Anisotropic Rabi model: which of two sectors lies lower

A doublet (σz = ±1, σ₊ = σ₋† = |↑⟩⟨↓|) couples to an untruncated oscillator a. In units of a's quantum,
H = a†a + 0.25σz + 1.5(aσ₊ + a†σ₋) + 0.6(a†σ₊ + aσ₋).
E₁ is the lowest energy among the states that H connects to |0,↓⟩ (no quanta), and E₂ the same for |0,↑⟩. Enclose E₂ − E₁.

Bounds are rounded outwards (lower ones down, upper ones up), and pivots are rounded down. Gaps come from the printed numbers.

First sector. aσ₊ annihilates |0,↓⟩, and a†σ₊ and a†σ₋ alternately generate |0,↓⟩, |1,↑⟩, |2,↓⟩, |3,↑⟩, |4,↓⟩, …. In this chain d(n) = ⟨n|H|n⟩ and β(n) = ⟨n−1|H|n⟩², counting sites from 0.
|2j,↓⟩: d(2j) = 2j − 0.25, β(2j) = 2.25(2j).
|2j+1,↑⟩: d(2j+1) = (2j+1) + 0.25 = 2j + 1.25, β(2j+1) = 0.36(2j+1).
Thus d = −0.25, 1.25, 1.75, 3.25, 3.75, 5.25, 5.75, 7.25, … and β = 0, 0.36, 4.5, 1.08, 9, 1.8, 13.5, 2.52, ….

Second sector. aσ₋ annihilates |0,↑⟩, and a†σ₋ and a†σ₊ alternately generate |0,↑⟩, |1,↓⟩, |2,↑⟩, |3,↓⟩, |4,↑⟩, ….
|2j,↑⟩: d(2j) = 2j + 0.25, β(2j) = 0.36(2j).
|2j+1,↓⟩: d(2j+1) = (2j+1) − 0.25 = 2j + 0.75, β(2j+1) = 2.25(2j+1).
Thus d = 0.25, 0.75, 2.25, 2.75, 4.25, 4.75, 6.25, 6.75, … and β = 0, 2.25, 0.72, 6.75, 1.44, 11.25, 2.16, 15.75, ….

In the second sector, ψ = (50, −49, 26, −19, 6, −4) has Σψ² = 5990 and Σdψ² = 625 + 1800.75 + 1521 + 992.75 + 153 + 76 = 5168.5, and the links subtract 2(2450√2.25 + 1274√0.72 + 494√6.75 + 114√1.44 + 24√11.25) ≥ 12513.5, so ⟨H⟩ ≤ (5168.5 − 12513.5)/5990 ≤ −1.226. For any weight q > 0, a link can lower the energy by at most qψ(n)² + (β/q)ψ(n−1)², by a completed square. So H ≥ diag R, with R(n) = d(n) − q(n) − β(n+1)/q(n+1) and q(0) = 0. In the first sector, q(2j) = 0.9(2j) and q(2j+1) = 0.75(2j+1) give
R(2j) = 2j − 0.25 − 0.9(2j) − 0.48 = 0.2j − 0.73,
R(2j+1) = 2j + 1.25 − 0.75(2j+1) − 2.5 = 0.5j − 2.
Beyond site 6, R(n) ≥ R(7) = −0.5 ≥ x = −1.086, so there the pivots of H − x, eliminated inwards by p(n) = d(n) − x − β(n+1)/p(n+1), are at least q(n). From q(7) = 5.25, rounding down:
p(6): 6.836 − 2.52/5.25 → 6.356
p(5): 6.336 − 13.5/6.356 → 4.212
p(4): 4.836 − 1.8/4.212 → 4.408
p(3): 4.336 − 9/4.408 → 2.294
p(2): 2.836 − 1.08/2.294 → 2.365
p(1): 2.336 − 4.5/2.365 → 0.433
p(0): 0.836 − 0.36/0.433 → 0.004
All are positive, so E₁ ≥ −1.086 > −1.226 ≥ E₂.

Conversely, for E₁, ψ = (36, −50, 45, −20, 14, −4, 2) has Σψ² = 6437 and Σdψ² = −324 + 3125 + 3543.75 + 1300 + 735 + 84 + 23 = 8486.75, and the links subtract 2(1800√0.36 + 2250√4.5 + 900√1.08 + 280√9 + 56√1.8 + 8√13.5) ≥ 15465.6, so ⟨H⟩ ≤ (8486.75 − 15465.6)/6437 ≤ −1.084. For E₂, q(2j) = 0.64(2j) and q(2j+1) = 0.9(2j+1) give
R(2j) = 2j + 0.25 − 0.64(2j) − 2.5 = 0.72j − 2.25,
R(2j+1) = 2j + 0.75 − 0.9(2j+1) − 0.5625 = 0.2j − 0.7125.
Beyond site 5, R(n) ≥ R(7) = −0.1125 ≥ x = −1.229, and from q(6) = 3.84:
p(5): 5.979 − 2.16/3.84 → 5.416
p(4): 5.479 − 11.25/5.416 → 3.401
p(3): 3.979 − 1.44/3.401 → 3.555
p(2): 3.479 − 6.75/3.555 → 1.58
p(1): 1.979 − 0.72/1.58 → 1.523
p(0): 1.479 − 2.25/1.523 → 0.001
Hence 0.14 ≤ E₁ − E₂ ≤ −1.084 + 1.229 = 0.145.

With more digits, and the two gaps' sum relative to the splitting of about 0.143:
last site kept | E₁ | E₂ | both gaps/splitting | decided | time
1 | [−1.54, −0.46] | [−1.53, −1.02] | 11 | no | 6 ms
2 | [−1.50, −0.94] | [−1.34, −1.11] | 5.5 | no | 8 ms
4 | [−1.087, −1.073] | [−1.232, −1.218] | 0.20 | yes | 7 ms
6 | [−1.08488, −1.08444] | [−1.22776, −1.22738] | 0.0057 | yes | 10 ms
8 | [−1.0848057, −1.0847982] | [−1.2276675, −1.2276616] | 9.4e-5 | yes | 8 ms
So −0.142870 ≤ E₂ − E₁ ≤ −0.142855 from the last row, against 0.5 without the coupling. The last row's upper states have ⟨a†a⟩ ≈ 1.35 and ⟨σz⟩ ≈ −0.088, against ⟨a†a⟩ ≈ 0.859 and ⟨σz⟩ ≈ 0.071 (uncertified).

With the couplings scaled by λ:
λ | E₂ − E₁
0.25 | [0.310, 0.311]
0.5 | [0.0154, 0.0155]
0.75 | [−0.167, −0.166]
1 | [−0.143, −0.142]
1.25 | [−0.0635, −0.0634]
1.5 | [−0.0162, −0.0161]
2 | [−0.000159, −0.000158]
Both levels are continuous in λ, so they cross between λ = 0.5 and 0.75.